Temple and Lehmann bounds for a sum of two powers in the g wave

In the continuum in three dimensions, H = −∇² + V(r) (ħ = 1, mass ½), with V(r) = r² + 0.2r^(3/2). Bound the lowest level E with ℓ = 4, using N-term polynomials in r times r⁵ e^(−2.5r) or in r² times r⁵ e^(−0.5r²) as reduced radial functions. Errors are relative to the kinetic energy.

Bounds are rounded outwards (lower ones down, upper ones up), and Temple's parameter ρ is rounded down. Errors and the gap come from the printed numbers.

Temple's bound, E ≥ ⟨H⟩ − σ²/(ρ − ⟨H⟩) with σ² = ⟨H²⟩ − ⟨H⟩², follows from (H − E)(H − ρ) ≥ 0. It needs a ρ above ⟨H⟩ and no higher than the rest of this sector's spectrum. Interval arithmetic shows V ≥ r². That harmonic potential, a constant plus b²r² with b = 1, adds b(4n + 11) to that constant for n nodes. It therefore has its second level at 1·15 ≈ 15.000, so take ρ = 15. For reference, node counting gives 11.69400389 < E < 11.69400391, with a kinetic energy near 5.76. The tables give the N-term Ritz upper bound, that state's variance and Temple bound, and Lehmann's lower bound. Brackets give errors from the middle of the node count's interval.

For u = r⁵ e^(−2.5r), Hu/u = 25/r − 6.25 + 0.2r^(3/2) + r². ⟨1/r⟩ = 1/2 = 0.5, ⟨r^(3/2)⟩ = 22309287√5 √π/26214400 ≈ 3.3729174 and ⟨r²⟩ = 5.28, so ⟨H⟩ ≈ 12.2045835. The square is 625/r² − 312.5/r + 39.0625 + 10√r + 50r − 2.5r^(3/2) − 12.5r² + 0.04r³ + 0.4r^(7/2) + r⁴, so ⟨H²⟩ ≈ 173.6111 − 156.2500 + 39.0625 + 14.6649 + 110.0000 − 8.4323 − 66.0000 + 0.5491 + 9.1069 + 38.4384 ≈ 154.7506 and σ² ≈ 5.7987. Temple subtracts 5.7987/2.7954 ≈ 2.074.
With u normalized and ru added, the matrices of 1, H and H² are S ≈ [[1, 2.2], [2.2, 5.28]], H ≈ [[12.2046, 26.6645], [26.6645, 65.9918]] and G ≈ [[154.751, 332.144], [332.144, 857.898]]. From the unrounded entries, Ritz's equation is λ² − 29.79187λ + 214.5671 ≈ 0. Lehmann's bound, the best Temple bound in the span, is the root below ρ of det(G − ρH − λ(H − ρS)), here λ² − 36.1910λ + 268.125 ≈ 0.
N | Ritz | its σ² | its Temple bound | Lehmann
1 | 12.21 (9.0%) | 5.80 | 10.13 (27%) | 10.13 (27%)
2 | 12.20 (8.8%) | 5.33 | 10.29 (24%) | 10.39 (23%)
3 | 11.771 (1.3%) | 1.27 | 11.37 (5.6%) | 11.48 (3.7%)
4 | 11.746 (0.90%) | 1.15 | 11.39 (5.3%) | 11.51 (3.2%)
6 | 11.6977 (0.064%) | 0.136 | 11.656 (0.66%) | 11.672 (0.38%)
8 | 11.6953 (0.023%) | 0.0492 | 11.680 (0.24%) | 11.6857 (0.14%)
At N = 8 (0.2 s), the Ritz state's innermost 1% of probability carries 14% of σ², and its outermost 1% carries 73%.

For u = r⁵ e^(−0.5r²), Hu/u = 11 + 0.2r^(3/2). ⟨r^(3/2)⟩ ≈ 3.5317377, so ⟨H⟩ ≈ 11.7063475. The square is 121 + 4.4r^(3/2) + 0.04r³, so ⟨H²⟩ ≈ 121.000000 + 15.539646 + 0.550219 ≈ 137.089865 and σ² ≈ 0.05129. Temple subtracts 0.05129/3.294 ≈ 0.01557.
Adding r²u gives S ≈ [[1, 5.5], [5.5, 35.75]], H ≈ [[11.7063, 64.9147], [64.9147, 447.256]] and G ≈ [[137.09, 768.593], [768.593, 5694.51]]. From the unrounded entries, Ritz's equation is λ² − 27.5812553λ + 185.786161 ≈ 0. Lehmann's is λ² − 27.7026446λ + 187.204246 ≈ 0.
N | Ritz | its σ² | its Temple bound | Lehmann
1 | 11.70635 (0.21%) | 0.05129 | 11.6907 (0.057%) | 11.6907 (0.057%)
2 | 11.694143 (0.0024%) | 0.00115 | 11.69379 (0.0037%) | 11.69380 (0.0035%)
3 | 11.6940085 (0.000080%) | 0.0000567 | 11.693991 (0.00022%) | 11.693991 (0.00022%)
4 | 11.69400432 (7.3×10⁻⁶%) | 7.02×10⁻⁶ | 11.6940021 (0.000031%) | 11.6940021 (0.000031%)
At N = 4, the Ritz state's innermost 1% of probability carries 31% of σ², and its outermost 1% carries 27%. The node count's ρ = 15.86 would take Lehmann's bound to 11.6940027 (0.000021%).

With ρ = 15, the tables give at best 11.6940021 ≤ E ≤ 11.69400432, a gap of 0.000039%.